A stack of three layers of electrons

Fermions with the Coulomb interaction fill parallel planes, each with density 1/(πr_s²) and a neutralizing background in that plane, with no tunnelling. In Hartree units, we bound the ground-state energy per particle, ε, for d = 0.8, 3 and 5.

Layer | Height z | Charge | r_s | Flavours | Principal masses
1 | 0 | −1 | 2 | 2 | 2
2 | d | −1 | 3 | 4 | 2, 10
3 | 3d | −1 | 1.5 | 4 | 2, 8

Bounds on ε are rounded outwards (lower ones down, upper ones up). Gaps and the trial's gain come from the printed numbers.

A layer with ν flavours has kinetic energy at least t = 1/(ν m r_s²), and its Fermi sea has the exchange energy −8/(3π√ν r_s), with m the masses' geometric mean and exchange reduced by the ellipse. From above, each layer is independently a sea, a polarized sea or a crystal (a polarized determinant of Gaussians on a triangular lattice). Let x be its share of the particles.

Layer | Share x | t | Exchange | Best state | Kinetic | Potential
1 | 9/29 | 0.0625 | −0.300 | crystal | 0.1574 | −0.4584
2 | 4/29 | 0.00621 | −0.136 | crystal | 0.0577 | −0.3247
3 | 16/29 | 0.0278 | −0.275 | polarized | 0.1111 | −0.5493
So Σxt = 0.0356 and ε ≤ −0.372.

From below (Onsager, Lieb–Narnhofer), smear each charge of layer i, and its background, over a ball of radius Rᵢ, and let zᵢⱼ be the layers' distances. By Newton's theorem that can only lower repulsion. The smeared energy is positive, once the self-energies 3x/(5R) are added. A sheet's potential is −2πn|z|, so unsmearing the backgrounds costs xᵢ⟨|zᵢⱼ + h − h′| − zᵢⱼ⟩/r_s,j² for each ordered pair of layers, h and h′ being heights in their balls. Within a layer that's 18xR/(35r_s²). For hollow shells 3/5 and 18/35 become 1/2 and 2/3.

d = 0.8 | 1 | 2 | 3
R | 1.8 | 1.66 | 1.55
R/r_s | 0.90 | 0.55 | 1.0
self-energy | 0.1034 | 0.0499 | 0.2136
own background | 0.0718 | 0.0131 | 0.1955
The overlap 1–2 (1.8 + 1.66 > 0.8) costs 0.0209, 2–3 (1.66 + 1.55 > 1.6) costs 0.0052 and 1–3 (1.8 + 1.55 > 2.4) costs 0.0008. So ε ≥ 0.0356 − 0.3669 − 0.2804 − 0.0269, which certifies −0.639.

d = 3 | 1 | 2 | 3
R | 2.1 | 2.82 | 1.62
R/r_s | 1.1 | 0.94 | 1.1
self-energy | 0.0887 | 0.0293 | 0.2043
own background | 0.0838 | 0.0222 | 0.2043
The overlap 1–2 (2.1 + 2.82 > 3) costs 0.0014. So ε ≥ 0.0356 − 0.3223 − 0.3103 − 0.0014, which certifies −0.599.

d = 5 | 1 | 2 | 3
R | 2.16 | 3.24 | 1.62
R/r_s | 1.1 | 1.1 | 1.1
self-energy | 0.0862 | 0.0255 | 0.2043
own background | 0.0862 | 0.0255 | 0.2043
The overlap 1–2 costs less than 0.0001. So ε ≥ 0.0356 − 0.3160 − 0.3160 − 0.0001, which certifies −0.597.

ε ≥ | d = 0.8 | d = 3 | d = 5
equal shells | −0.669 (R = 1.31) | −0.636 (R = 1.49) | −0.636 (R = 1.49)
unequal shells | −0.667 | −0.624 | −0.622
unequal balls | −0.639 | −0.599 | −0.597
best gap/0.408, the trial's gain over Σxt | 65% | 56% | 55%